Borromean windows of AABC and its parts, in Morse wells

Particles move in the three-dimensional continuum at zero total momentum, with H = Σkᵢpᵢ² + gΣxᵢⱼ v(rᵢⱼ), p = −i∇ and v(r) = 3 exp(−2r) − exp(−r). Here k = ħ²/2m is 1 for A, 1/4 for B and 1/10 for C, and x is 1.3 for AA, 1 for AB, 0.75 for AC and 0 for BC. Like particles are bosons. For AAB, AAC, ABC and AABC, numbered as written, bound the critical g above which H has negative spectrum. Which can be bound while none of their parts is?

Bounds are rounded outwards (lower ones down, upper ones up), which can only narrow a proved window. The table's ratios come from the printed bounds, and are also rounded outwards.

Counting nodes at zero energy shows that p² + gv first binds at g₀ ∈ [3.1332, 3.1333]. So a pair binds at g₀(kᵢ + kⱼ)/x, which is in [4.820, 4.821] for AA, [3.916, 3.917] for AB and [4.595, 4.596] for AC.
If the kinetic energy T is at least Σaᵢⱼpᵢⱼ², with each pᵢⱼ conjugate to rᵢⱼ, then H ≥ 0 for g ≤ g₀ min(a/x). The naive shares (kᵢ + kⱼ)/(number of bodies − 1) drop each pair's overall motion, and Hall and Post's (kᵢ + kⱼ)(mᵢ + mⱼ)/Σm do not. Better still, take a simplex with squared edges Dᵢⱼ, put (Dⱼₗ − Dᵢₗ)/2Dᵢⱼ of each spectator's pₗ into pᵢⱼ, match T whenever pᵢ = −pⱼ and the rest vanish, and tune D until a is nearly proportional to x. Shares and their equations are exact rationals, used unrounded, and decimals of a/x are rounded down. In the other direction, a trial state has negative energy above g = ⟨T⟩/⟨−Σxv⟩.

AAB. For AA and AB, the naive a/x = (10/13, 5/8) gives 1.958, and Hall and Post's (20/39, 25/24) gives only 1.606. Edges D₁₂ = 25 and D₁₃ = 18 give p₁₂ = (p₁ − p₂)/2 and p₁₃ = (p₁ − p₃)/2 − (7/36)p₂. Matching needs
a₁₂ + 0.9645 a₁₃ ≈ 2
(1/4) a₁₂ + 1.0934 a₁₃ ≈ 1.25
so T ≈ 1.151 p₁₂² + 0.8800 (p₁₃² + p₂₃²). Now a/x ≥ (0.8855, 0.8800), and nothing binds up to 2.757.

AAC. For AA and AC, the naive a/x = (10/13, 11/15) gives 2.297, and Hall and Post's (10/39, 1.344) gives only 0.803. Edges D₁₂ = 10 and D₁₃ = 7 give p₁₂ = (p₁ − p₂)/2 and p₁₃ = (p₁ − p₃)/2 − (3/14)p₂. Matching needs
a₁₂ + (50/49) a₁₃ = 2
(1/4) a₁₂ + (53/49) a₁₃ = 11/10
so T = (34/27) p₁₂² + (98/135) (p₁₃² + p₂₃²). Now a/x ≥ (0.9686, 0.9679), and nothing binds up to 3.032.

ABC. For AB and AC, the naive a/x = (5/8, 11/15) gives 1.958, and Hall and Post's (5/12, 1.075) gives only 1.305. Edges D₁₂ = 42, D₁₃ = 44 and D₂₃ = 38 give p₁₂ = (p₁ − p₂)/2 − (1/14)p₃, p₁₃ = (p₁ − p₃)/2 − (1/22)p₂ and p₂₃ = (p₂ − p₃)/2 + (1/38)p₁. Matching needs
a₁₂ + 0.2975 a₁₃ + 0.2244 a₂₃ ≈ 1.25
(16/49) a₁₂ + a₁₃ + 0.2770 a₂₃ ≈ 1.1
(9/49) a₁₂ + 0.2066 a₁₃ + a₂₃ ≈ 0.35
so T ≈ 1.021 p₁₂² + 0.7653 p₁₃² + 0.004284 p₂₃². Now a/x ≥ (1.021, 1.020), and nothing binds up to 3.195.

AABC. For AA, AB and AC, the naive a/x = (20/39, 5/12, 22/45) gives 1.305, and Hall and Post's (5/26, 0.3906, 1.008) gives only 0.602. Edges D₁₂ = 92, D₁₃ = 71, D₁₄ = 69 and D₃₄ = 52 give p₁₂ = (p₁ − p₂)/2, p₁₃ = (p₁ − p₃)/2 − (21/142)p₂ − (17/142)p₄, p₁₄ = (p₁ − p₄)/2 − (1/6)p₂ − (19/138)p₃ and p₃₄ = (p₃ − p₄)/2 − (1/52)(p₁ + p₂). Matching needs
a₁₂ + 0.8395 a₁₃ + (8/9) a₁₄ ≈ 2
(1/4) a₁₂ + 1.1240 a₁₃ + 0.4075 a₁₄ + 0.2696 a₃₄ ≈ 1.25
(1/4) a₁₂ + 0.3848 a₁₃ + (10/9) a₁₄ + 0.2311 a₃₄ ≈ 1.1
0.2892 a₁₃ + 0.2625 a₁₄ + a₃₄ ≈ 0.35
so T ≈ 0.9284 p₁₂² + 0.7110 (p₁₃² + p₂₃²) + 0.5340 (p₁₄² + p₂₄²) + 0.004157 p₃₄². Now a/x ≥ (0.7141, 0.7110, 0.7119), and nothing binds up to 2.227.

Sums of correlated Gaussians (their number and time in brackets) give upper bounds. The last column is the critical g relative to the g at which one of the cluster's pairs first binds, so it is at most 1.
cluster | critical g ≥ | ≤, small basis | ≤, large basis | ratio
AAB | 2.757 | 3.352 (8, 0.2 s) | 3.308 (32, 2.1 s) | [0.703, 0.845]
AAC | 3.032 | 3.691 (8, 0.1 s) | 3.648 (32, 2.0 s) | [0.659, 0.794]
ABC | 3.195 | 3.825 (8, 0.1 s) | 3.733 (32, 1.1 s) | [0.815, 0.954]
AABC | 2.227 | 2.865 (10, 0.5 s) | 2.834 (48, 8.7 s) | [0.568, 0.724]
AAB is bound with no bound part for 3.308 < g ≤ 3.916. AAC is bound with no bound part for 3.648 < g ≤ 4.595. ABC is bound with no bound part for 3.733 < g ≤ 3.916. AABC has negative spectrum before any pair does, but AAB is only excluded up to 2.757, so which of them binds first is undecided.